Ground-state bootstrap of two coupled Kerr oscillators and one linear mode with one- and two-photon driving

Bosonic modes a, b and c have, with no cut-off on the number of quanta,
  H = a†²a² − 2a†a + 0.5b†²b² + 2b†b + 0.25(b†² + b²) + c†c − (c† + c) + a†b†ab + (b†c + c†b).
Bound its lowest eigenvalue E₀ on both sides.

Bounds, including derived ones, are rounded outwards (lower ones down, upper ones up). Widths, growth factors and percentages come from the printed numbers.

H conserves a†a. Means are taken in a ground state, averaged over all phase rotations that fix H and complex conjugation, so they are real. The equations of motion are
  [a, H] = 2a†a² + b†ab − 2a
  [b, H] = a†ab + b†b² + 0.5b† + 2b + c
  [c, H] = b + c − 1
Stationarity, ⟨[O, H]⟩ = 0, gives
  O = b: ⟨a†ab⟩ + ⟨b†b²⟩ + 2.5⟨b⟩ + ⟨c⟩ = 0
  O = c: ⟨b⟩ + ⟨c⟩ − 1 = 0
  O = b²: 2⟨a†ab²⟩ + 2⟨b†b³⟩ + 5⟨b²⟩ + ⟨b†b⟩ + 2⟨bc⟩ + 0.5 = 0
  O = c²: 2⟨bc⟩ + 2⟨c²⟩ − 2⟨c⟩ = 0
  O = c†b: ⟨a†c†ab⟩ + ⟨b†c†b²⟩ − ⟨b†b⟩ + 0.5⟨bc⟩ + ⟨c†b⟩ + ⟨c†c⟩ + ⟨b⟩ = 0
No operator lowers the ground energy, so ⟨O†[H, O]⟩ ≥ 0:
  O = a: −2⟨a†²a²⟩ − ⟨a†b†ab⟩ + 2⟨a†a⟩ ≥ 0
  O = a†: 2⟨a†²a²⟩ + ⟨a†b†ab⟩ + 2⟨a†a⟩ + ⟨b†b⟩ − 2 ≥ 0
  O = b: −⟨a†b†ab⟩ − ⟨b†²b²⟩ − 0.5⟨b²⟩ − 2⟨b†b⟩ − ⟨c†b⟩ ≥ 0
  O = b†: ⟨a†b†ab⟩ + ⟨b†²b²⟩ + ⟨a†a⟩ + 0.5⟨b²⟩ + 4⟨b†b⟩ + ⟨c†b⟩ + 2 ≥ 0
  O = a†b: ⟨a†²b†a²b⟩ − 0.5⟨a†ab²⟩ − 2⟨a†b†ab⟩ − ⟨a†c†ab⟩ − 0.5⟨b²⟩ − 4⟨b†b⟩ − ⟨c†b⟩ ≥ 0

A product of two consecutive integers is nonnegative, so it may be subtracted:
  H − 0.5(a†a − 1)(a†a − 2) − 0.5(a†a + b†b − 1)(a†a + b†b − 2) = 0.25(b†² + b²) + 3b†b + (b†c + c†b) + c†c − (c† + c) − 2
This equals −3.44 + v†Gv, where the positive pivots of G's Gaussian elimination show that it is a sum of squares:
  v = (c, c†, b, b†, 1), G = [0.996333, 0, 1.006, 0.06325, −0.9672; 0, 0.003667, −0.06325, −0.006, −0.0328; 1.006, −0.06325, 2.97669, 0.25, −0.0292; 0.06325, −0.006, 0.25, 0.02331, 0.0292; −0.9672, −0.0328, −0.0292, 0.0292, 1.413023], pivots ≈ 1.0, 0.0037, 0.87, 0.0016, 0.013
So E₀ ≥ −3.44. With squares only, the optimum has ⟨(a†a − 1)(a†a − 2)⟩ = −0.25, which no whole number of quanta allows. Imposing the sign of such products, near the mean numbers that diagonalization gives for the Kerr modes and their total, closes over 99% of its distance from the best upper bound found below.

By themselves, squares O†O with O above weight 2 add nothing, since their leading terms can't cancel. They count in the rows that impose both ⟨O†O⟩ ≥ 0 and ⟨O†[H, O]⟩ ≥ 0, which do not use the products. The weights are 1 for a and b and 2 for c. The table has the least and greatest ⟨H⟩ that the constraints allow, for all O up to a weight, from exactly checked semidefinite duals. The width between them is relative to 1.03, the best upper bound's gain over the best coherent state, whose energy is about −2.394.

constraints | free moments | lower | upper | width | seconds
squares only | 22 | −3.605 | none | — | 0.05
squares and such products | 22 | −3.4207 | none | — | 0.07
both, weight 2 | 24 | −3.605 | −2.043 | 1.5 | 0.1
both, weight 3 | 69 | −3.605 | −3.350 | 0.25 | 2
both, weight 4 | 142 | −3.41943385 | −3.41943384 | 9.7×10⁻⁹ | 8

A trial state with 18 oscillator states a mode gives E₀ ≤ −3.41943384. With constraints left out at weight 3, each bound's distance from the opposite end of the best interval, [−3.41943385, −3.41943384], grows by the factor in brackets:

restriction | lower | upper
O above weight 2 only annihilates | −3.605 (×1.0) | −2.934 (×7.0)
O above weight 2 has at most one creation operator | −3.605 (×1.0) | −3.271 (×2.1)
no O above weight 2 mixes modes | −3.605 (×1.0) | −3.307 (×1.6)
⟨O†[H, O]⟩ ≥ 0 only to weight 2, stationarity kept | −3.605 (×1.0) | −3.281 (×2.0)
⟨O†O⟩ only to weight 2 | −3.605 (×1.0) | −3.340 (×1.1)

With ⟨H⟩ at most the trial state's energy, the constraints bound other means, beside uncertified values.

mean of | certified at weight 3 | an optimum with squares only
a†a | [0.99, 1.88] | 1.44
b†b | [0.091, 0.162] | 0.12
c†c | [1.67, 1.94] | 1.78
a†²a² | [−0.1, 1.7] | 0.63
a†b†ab | [0.159, 0.173] | 0.17

The best coherent state, rounded to a = 1, b = −0.4 and c = 1.4, gives E₀ ≤ −2.387. On the Fock states |1, 0, 0⟩, |1, 0, 1⟩, |1, 0, 2⟩, |1, 0, 3⟩, |1, 0, 4⟩,
  H = [−2, −1, 0, 0, 0; −1, −1, −√2, 0, 0; 0, −√2, 0, −√3, 0; 0, 0, −√3, 1, −2; 0, 0, 0, −2, 2],
and the vector (1, 0.99, 0.68, 0.37, 0.15) gives E₀ ≤ −2.98. The ratio ⟨a†²a²⟩/⟨a†a⟩² is in [0, 1.8], which doesn't decide between bunching and antibunching.